The best order of 6 unequal screened charges in a linear harmonic trap

6 classical particles move on the x axis: 3 of kind A (charge q = 1, trap energy 0.5x²), 1 of kind B (charge q = 3, trap energy 0.5x²) and 2 of kind C (charge q = 4, trap energy x²). A pair at distance r adds qq′ exp(−r)/r. Find the order in the ground state, and enclose its energy E₀.

Bounds, including the cost of other orders, are rounded outwards (lower ones down, upper ones up), and the closest rival's energy down and its slack up. Percentages come from the printed bounds.

Clusters first. Write each trap energy as kx²/2. The k total 8, so Lagrange's identity bounds the trap energy below by Σ_pairs kk′r²/16, and each pair can be minimized alone.
pair | number | energy | best r | minimum
AA | 3 | (1/16)r² + exp(−r)/r | 1.61 | 0.2862
AB | 3 | (1/16)r² + 3 exp(−r)/r | 2.092 | 0.4505
AC | 6 | (1/8)r² + 4 exp(−r)/r | 1.905 | 0.7661
BC | 2 | (1/8)r² + 12 exp(−r)/r | 2.435 | 1.1728
CC | 1 | (1/4)r² + 16 exp(−r)/r | 2.231 | 2.0147
So E₀ ≥ 11.16. The sum of a triple's three such pair energies has the minimum (certified as below) AAA 1.077 (×1), AAB 1.426 (×3), AAC 2.209 (×6), BAC 2.784 (×6), CAC 4.206 (×3), BCC 5.430 (×1). Each pair lies in 4 triples, and dividing the total by 4 gives E₀ ≥ 13.34. The 15 clusters of 4, divided by 6, give 15.15. The 6 clusters of 5, divided by 4, give 16.76.

In a fixed order each pair energy is convex in x′ − x, so it lies above its tangent at trial positions, a constant force qq′ e⁻ʳ(1 + r)/r². The particles then decouple. With G the net force on one from the others, minimizing kx²/2 − Gx gives E ≥ E_trial − Σ (kx − G)²/(2k) for that whole order. Take BCAAAC at −2.75, −1.16, −0.2, 0.36, 0.94, 1.99. For each later particle, a row gives the distance, the pair energy and the force on that particle.
B₁ | 1.59, 1.53906, 2.507 | 2.55, 0.09186, 0.128 | 3.11, 0.04302, 0.057 | 3.69, 0.0203, 0.026 | 4.74, 0.02212, 0.027
C₂ | 0.96, 1.59539, 3.257 | 1.52, 0.57556, 0.954 | 2.1, 0.23325, 0.344 | 3.15, 0.21766, 0.287
A₃ | 0.56, 1.02002, 2.841 | 1.14, 0.28054, 0.527 | 2.19, 0.20441, 0.298
A₄ | 0.58, 0.96534, 2.63 | 1.63, 0.48081, 0.776
A₅ | 1.05, 1.3331, 2.603
particle | G | kx | slack
B₁ | −2.745 | −2.75 | 1.3×10⁻⁵
C₂ | −2.335 | −2.32 | 5.6×10⁻⁵
A₃ | −0.281 | −0.2 | 0.0033
A₄ | 0.446 | 0.36 | 0.0037
A₅ | 0.924 | 0.94 | 0.00013
C₆ | 3.991 | 3.98 | 3.0×10⁻⁵
The rows' pair energies sum to 1.71636 + 2.62186 + 1.50497 + 1.44615 + 1.3331, and the trap adds 9.61355. The minimum for BCAAAC is therefore in [18.2287, 18.2360].

trial for BCAAAC | lower | upper | gap/E₀
equal spacing 0.9 from −2.35, matched to the equilibrium | −62 | 22 | 461%
equilibrium rounded to 0.1 | 16.0 | 18.4 | 13%
equilibrium rounded to 0.01 | 18.2287 | 18.2360 | 0.040%
equilibrium rounded to 0.001 | 18.23561 | 18.23576 | 0.00082%
Measured from the final upper bound, the cluster bounds leave 39%, 27%, 17% and 8.1%.

The closest rival, BACAAC, taken at −2.69, −1.56, −0.56, 0.37, 0.96, 2.02, has the unbalanced forces −0.026, 0.035, −0.081, 0.047, 0.057, −0.032, so it can't go below its energy less its slack, 18.440 − 0.006 = 18.434. Certifying all 30 orders (up to reflection) at their equilibria, in interval arithmetic, took 0.04 s. The table has the lowest 14 and the highest two.
rank | order | spacings | E, at least
1 | BCAAAC | 1.59, 0.96, 0.57, 0.58, 1.05 | 18.23574
2 | BACAAC | 1.13, 1.00, 0.94, 0.59, 1.06 | 18.439
3 | BAACAC | 1.11, 0.62, 0.94, 0.96, 1.08 | 18.549
4 | BAAACC | 1.11, 0.61, 0.57, 0.93, 1.51 | 18.594
5 | ACAACB | 1.11, 0.97, 0.58, 0.96, 1.59 | 18.837
6 | ACACAB | 1.11, 0.99, 0.95, 0.99, 1.13 | 19.093
7 | AACACB | 0.72, 0.98, 0.96, 0.98, 1.58 | 19.24
8 | ACCAAB | 1.10, 1.42, 0.93, 0.62, 1.11 | 19.34
9 | AAACCB | 0.70, 0.61, 0.93, 1.41, 1.58 | 19.58
10 | AACCAB | 0.71, 0.98, 1.39, 0.99, 1.13 | 19.64
11 | CAAABC | 1.04, 0.57, 0.55, 0.84, 1.35 | 20.14
12 | ABAACC | 0.95, 0.91, 0.58, 0.93, 1.50 | 20.22
13 | ABACAC | 0.95, 0.93, 0.94, 0.96, 1.07 | 20.23
14 | ABCAAC | 0.95, 1.35, 0.92, 0.59, 1.05 | 20.25
29 | AABCCA | 0.68, 0.84, 1.26, 1.39, 1.09 | 22.19
30 | AACBCA | 0.70, 0.95, 1.24, 1.26, 1.07 | 22.49
The first equilibrium's energy is at most 18.23575. So 18.23574 ≤ E₀ ≤ 18.23575, and the ground state is BCAAAC. Any inequivalent order costs at least 0.20 more, about 1.1% of E₀.